Casimir inequalities for a spin-½ Heisenberg strip with two sites, one triangle and one square per cell

Each cell n ∈ ℤ has spins aₙ and bₙ of length ½ (ħ = 1), and

H = Σₙ [aₙ·bₙ + bₙ·aₙ₊₂ + aₙ·aₙ₊₁ + bₙ·bₙ₊₂].

Bound the ground-state energy per cell, e, in exact rationals by adding angular momenta.

Bounds and percentage ranges are rounded outwards (lower ends down, upper ends up), but a fraction's decimal after ≈ is rounded to the nearest. The gap and percentages come from the printed bounds.

Averaged over n, let x = ⟨aₙ·bₙ + bₙ·aₙ₊₂⟩/2, y = ⟨aₙ·aₙ₊₁⟩ and z = ⟨bₙ·bₙ₊₂⟩, so that e = 2x + y + z. A block here is two groups of spins, with one coupling inside each and one between them. The pairs in a group of total length A add up to [A(A + 1) − Σs(s + 1)]/2, and groups of lengths A ≥ B have a scalar product in [−B(A + 1), AB]. A block's lowest level, averaged over its images under the lattice's symmetries, is a linear inequality on the means, and a linear program combines these.

Single bonds give x ≥ −3/4, y ≥ −3/4 and z ≥ −3/4, so e ≥ −3/2 − 3/4 − 3/4 = −3.

Blocks of three spins:
- (b₁ + a₃ + b₃)² ≥ 3/4 (spin ½ or more) puts its three pairs' sum at or above (3/4 − 3×3/4)/2, so 2x + z ≥ −3/4 (the last optimum had −9/4).
- a₂·(a₁ + a₃) ≥ −½×(1 + 1), so y ≥ −1/2 (was −3/4).
Then e = (2x + z) + y ≥ −3/4 − 1/2 = −5/4 = −1.25. An optimal point is x = −1/8, y = −1/2, z = −1/2. Such blocks of four, five or six gain nothing in x, y and z alone.

Bring in the uncoupled p = ⟨bₙ·aₙ₊₁⟩, q = ⟨aₙ·bₙ₊₁ + bₙ·aₙ₊₃⟩/2 and r = ⟨aₙ·aₙ₊₂⟩, which must cancel in the end:
- With b₁ + a₂ + b₃ + a₄ of length 0, 1 or 2, 4 a₃·(b₁ + a₂ + b₃ + a₄) + b₁·a₂ + b₁·b₃ + b₁·a₄ + a₂·b₃ + a₂·a₄ + b₃·a₄ is at least 0 − 3/2 = −3/2, −4 − 1/2 = −9/2 or −6 + 3/2 = −9/2, so 8x + 8y + z + 2p + 2q + r ≥ −9/2.
- b₃·(b₁ + b₅) ≥ −½×(1 + 1), so z ≥ −1/2.
- With b₁ + b₃ of length 0 or 1, −2 a₂·(b₁ + b₃) + b₁·b₃ is at least 0 − 3/4 = −3/4 or −1 + 1/4 = −3/4, so z − 2p − 2q ≥ −3/4.
- a₁·a₃ ≤ ½×½, so r ≤ 1/4.
Then e = (1/8)(8x + 8y + z + 2p + 2q + r) + (1/2)(2x + z) + (1/4)z + (1/8)(z − 2p − 2q) − (1/8)r ≥ −9/16 − 3/8 − 1/8 − 3/32 − 1/32 = −19/16 = −1.1875. An optimal point is x = −1/8, y = −7/16, z = −1/2, p = 0, q = 1/8, r = 1/4.

All two-group blocks of up to six among nine consecutive spins (ordered a₁, b₁, a₂, …), with 13 unknowns, give e ≥ −1.1715 from 10 inequalities, a separate certificate that is not printed. The uncoupled p, q and r were picked with hindsight, by trying subsets of the means in this program's certificate.

From above, take products of blocks in which two groups at full length are coupled to their least total spin. The projection theorem gives the moments, and a bond between blocks has their product. Periods of 1, 2, 3 and 4 cells were searched.
- Single spins, repeated every two cells: point a₁, b₂ up and b₁, a₂ down. Then x = −1/4, y = −1/4 and z = 1/4, so e ≤ −1/2 = −0.5.
- Pairs, repeated every cell: couple a₁ with b₁ to a singlet, so that ⟨a₁·b₁⟩ = −3/4. Then x = (−3/4 + 0)/2 = −3/8, y = 0 and z = 0, so e ≤ −3/4 = −0.75.
- Up to four spins, repeated every three cells: couple b₁ with b₃ to a singlet, so that ⟨b₁·b₃⟩ = −3/4; couple a₂ + a₄ (spin 1) with b₂ + a₃ (spin 1) to a singlet, so that, for example, ⟨a₂·b₂⟩ = −1/2. Then x = (4×0 − 2×1/2)/6 = −1/6, y = (0 − 2×1/2)/3 = −1/3 and z = (−3/4 + 2×0)/3 = −1/4, so e ≤ −11/12 ≈ −0.9167.

Numerically, weighted clusters of 13 spins certify e ≥ −1.047 (1 s for the best cluster tried), and a matrix-product state of bond dimension 32 certifies e ≤ −0.990 (1 s). The gap between the rational bounds −1.1715 (from all two-group blocks) and −11/12 is 0.255, about 26% of |e| ≈ 0.990. By the numerical bounds, the rational lower bound's own error is 48 to 72% of that gap.

The matrix-product state has x = −0.146, y = −0.384, z = −0.314, p = 0.077, q = 0.054 and r = 0.162 (uncertified). Its excess over −19/16, which includes its own error, is the sum of each inequality's slack times its multiplier:

inequality | slack | multiplier | product
8x + 8y + z + 2p + 2q + r ≥ −9/2 | 0.370 | 1/8 | 0.046
2x + z ≥ −3/4 | 0.144 | 1/2 | 0.072
z ≥ −1/2 | 0.186 | 1/4 | 0.047
z − 2p − 2q ≥ −3/4 | 0.174 | 1/8 | 0.022
r ≤ 1/4 | 0.088 | 1/8 | 0.011

These products, from the rounded means, add up to 0.198.

With coupling J on the z bonds, e = 2x + y + Jz. Keep to coupled pairs. Other blocks then matter too:
- a₃·(b₁ + a₂ + b₃ + a₄) ≥ −½×(2 + 1), so x + y ≥ −3/4.
- a₃·(b₁ + a₂ + b₃) ≥ −½×(3/2 + 1), so 2x + y ≥ −5/4.

J | optimal x, y, z | e ≥
0 to 1/2 | −1/2, −1/4, 1/4 | −5/4 + (1/4)J
1/2 to 1 | −1/4, −1/2, −1/4 | −1 − (1/4)J
1 to 4 | −1/8, −1/2, −1/2 | −3/4 − (1/2)J